The Neumann gap of an undecomino

A B · · ·
C D E · F
G H I J K

With ∂ψ/∂n = 0 on the boundary of these 11 unit squares, the continuum −∇² has λ₁ = 0. Bound λ₂. Where does the comparison with a graph lose?

Bounds are rounded outwards (lower ones down, upper ones up). Widths come from the printed bounds.

Let m be the mean of ψ on a square. Over adjacent pairs, Σ(m − m′)² ≤ ∫|∇ψ|², and the variance within the squares is at most ∫|∇ψ|²/π². Adding the variances between and within them gives 1/λ₂ ≤ 1/a + 1/π², where a is the gap of the squares' graph Laplacian.

Dropping AC, CG and EI leaves a tree. Join every pair of squares by its path. By Cauchy–Schwarz, 11/a is at most the largest total length of the paths through one link.

link | smaller side | sizes | each side's summed distances to it | total length
DH | ABCDE | 5, 6 | 5, 11 | 5×6 + 6×5 + 5×11 = 115
HI | FIJK | 4, 7 | 6, 11 | 4×7 + 7×6 + 4×11 = 114
IJ | FJK | 3, 8 | 3, 18 | 3×8 + 8×3 + 3×18 = 102
JK | FK | 2, 9 | 1, 26 | 2×9 + 9×1 + 2×26 = 79
BD | AB | 2, 9 | 1, 19 | 2×9 + 9×1 + 2×19 = 65
FK | F | 1, 10 | 0, 35 | 10 + 35 = 45
AB | A | 1, 10 | 0, 28 | 10 + 28 = 38
CD | C | 1, 10 | 0, 21 | 10 + 21 = 31
DE | E | 1, 10 | 0, 21 | 10 + 21 = 31
GH | G | 1, 10 | 0, 20 | 10 + 20 = 30

So a ≥ 11/115 and λ₂ ≥ 0.0947. The full Laplacian has the diagonal (2, 2, 3, 4, 2, 1, 2, 3, 3, 2, 2). With 0.19 taken off it, the pivots are 1.81, 1.26, 2.01, 1.99, 1.31, 0.810, 0.958, −0.231, 16.3, 1.75, 0.0035. Only H's is negative, so a > 0.19 and λ₂ ≥ 0.186. From above, try a bilinear ψ with these corner values:

−11 −11 −10   ·   ·   ·
−11 −10  −7  −3  24  23
−10  −8  −4   3  19  22
−10  −8  −3   7  16  21

Summed from A to K, ∫|∇ψ|² = (4 + 52 + 28 + 112 + 312 + 76 + 24 + 124 + 480 + 988 + 124)/6 = 1162/3, ∫ψ² = (4162 + 3274 + 3436 + 1948 + 426 + 17458 + 2928 + 1252 + 258 + 5038 + 13750)/36 = 26965/18 and ∫ψ = −5/4. Without its mean, ψ gives λ₂ ≤ 0.259. On triangles of diameter h, Crouzeix–Raviart elements with Liu's correction, and conforming linear ones, give these lower and upper bounds:

h | edges | lower | upper | width/upper | time
1 | 75 | 0.208 | 0.260 | 20% | 6 ms
1/2 | 282 | 0.220 | 0.241 | 8.7% | 9 ms
1/4 | 1092 | 0.2262 | 0.2339 | 3.3% | 20 ms
1/8 | 4296 | 0.2284 | 0.2314 | 1.3% | 0.1 s (also bounding λ₃ to λ₆)

Test each step on an accurate normalized trial state, of energy 0.2298 (uncertified). Its Σ(m − m′)² is 0.190, which is 83% of that energy. Its means carry 98.3% of the norm, and their Rayleigh quotient on the graph is 0.193, against a ≈ 0.191. The largest jumps in m are 0.27 at IJ, 0.21 at JK, 0.16 at HI and 0.11 at DE.